Sum-rule bounds on the polarizability of diphosphorus

Diphosphorus, P₂, has a bond of 1.89 Å along z. Ĥ is the Coulomb Hamiltonian of 10 electrons (20 more are frozen) in 10 orbitals: 4σg² 4σu² 5σg² 2πu⁴ of Hartree–Fock (RHF) in aug-cc-pVDZ, and the 5 virtual combinations spanning their coupled response to an electric field along z. Its rounded integrals define a finite-basis problem, not the continuum one. Energies are in Eh, with totals counted from E(RHF) = −681.470 Eh. The Fock levels are 4σg −0.909, 4σu −0.609, 5σg −0.410, 2πu −0.373, v₁ 0.024, v₂ 0.155, v₃ 0.315 and v₄ 0.623. Percentages are uncertified weights of vectors in excitations i → a of the RHF determinant (only the largest are listed).

ψ is the lowest of 2640 ¹Ag states (in D₂h). An excited state n, at ω above it, has strength s = |⟨n|Z|ψ⟩|², where Z sums the electrons' coordinates. Bound α_zz = 2Σs/ω in atomic units, from the sums m_k = Σsωᵏ, which are expectation values in ψ, and a sharp floor under ω. Bounds are rounded outwards. Widths are taken from the printed bounds; other table entries, intermediate steps and diagnostics use unrounded values.

Z takes ψ into 2540 excited ¹B₁u states, as 52% 2πu → v₁ and 36% 5σg → v₂. The lowest (97% 2πu → v₁) has ω ≥ Δ = 0.181. Both ψ and Δ come from an untimed diagonalization, and are then verified. The sums are m₀ = 11.7025, m₁ = 4.14069, m₂ = 1.57190 and m₃ = 0.719889. Putting every ω at Δ gives Unsöld's α_zz ≤ 2m₀/Δ = 23.405/0.181 ≈ 130. The mean is a₁ = m₁/m₀ = 0.35383, so by convexity α_zz ≥ 23.405/0.35383 ≈ 66.1. With the variance b₁² = m₂/m₀ − a₁² ≈ 0.00913, the worst case is a 2×2 matrix with elements a₁, b₁ and a* that has one level at Δ. That needs a* = 0.181 + 0.00913/(0.35383 − 0.181) ≈ 0.2338, so α_zz ≤ 23.405/(0.35383 − 0.00913/0.2338) ≈ 74.4. From m₃ the true element is a₂ ≈ 1.179, and 23.405/(0.35383 − 0.00913/1.179) ≈ 67.6 is a lower bound again. In general the sums through m_2k fix k Lanczos steps, and α_zz = 2m₀/(a₁ − b₁²/(a₂ − b₂²/…)). As the derivatives of 1/ω alternate in sign, this is too low when cut off after a_k (Gauss), and too high when closed by the a* that puts a pole at Δ (Radau):
k | a_k | b_k | a* | α_zz ≥ | ≤ | width/middle
1 | 0.3538 | 0.09554 | 0.2338 | 66.1 | 74.4 | 12%
2 | 1.179 | 0.5385 | 0.4879 | 67.6 | 69.3 | 2.5%
3 | 1.516 | 0.7784 | 0.7704 | 67.92 | 68.41 | 0.72%
4 | 1.661 | 0.8995 | 1.090 | 68.04 | 68.25 | 0.31%
5 | 2.163 | 1.018 | 1.147 | 68.097 | 68.185 | 0.13%
6 | 2.357 | 1.017 | 1.036 | 68.120 | 68.157 | 0.054%
7 | 2.918 | 1.156 | 0.8906 | 68.126 | 68.140 | 0.021%

The 7 steps take 41 ms. At k = 2, Gauss puts the rounded strengths 11.55 at 0.343 and 0.15 at 1.190, and Radau 0.82 at 0.181, 10.82 at 0.360 and 0.06 at 1.479. The uncertified spectrum's main lines are 2.35 at 0.284 (77% 2πu → v₁) and 9.13 at 0.357 (76% 5σg → v₂). Radau's pole at Δ gives 13% of its bound, but that level is dark. The upper side has 68% of the unrounded slack. The oscillator strengths sum to 2m₁ = 8.28, against 10 active electrons.

For comparison, coupled Hartree–Fock with all electrons and all of aug-cc-pVDZ gives α_zz = 69.4 (uncertified). At a frequency ν < 0.181, 2/ω becomes 1/(ω − ν) + 1/(ω + ν). At k = 7, the ν² coefficient of α_zz lies in [604.9, 608.6], and α_zz(ν) in:
ν | k = 1 | k = 2 | k = 7
0.054 | [67.7, 78.1] | [69.3, 71.5] | [69.940, 69.966]
0.11 | [73.2, 95.6] | [75.3, 80.7] | [76.38, 76.53]
0.16 | [83.1, 190.7] | [86.3, 116.2] | [88.5, 90.4]

Changing P–P from 1.89 Å, with new orbitals:
P–P | Δ | m₀ | a₁ | b₁ | α_zz at k = 1 | at k = 7
1.60 Å | 0.237 | 10.07 | 0.3835 | 0.100 | [52.4, 57.5] | [53.7784, 53.7800]
2.20 Å | 0.142 | 13.68 | 0.3413 | 0.106 | [80.1, 96.0] | [85.007, 85.047]

So α_zz rises at each step from 1.60 Å to 2.20 Å.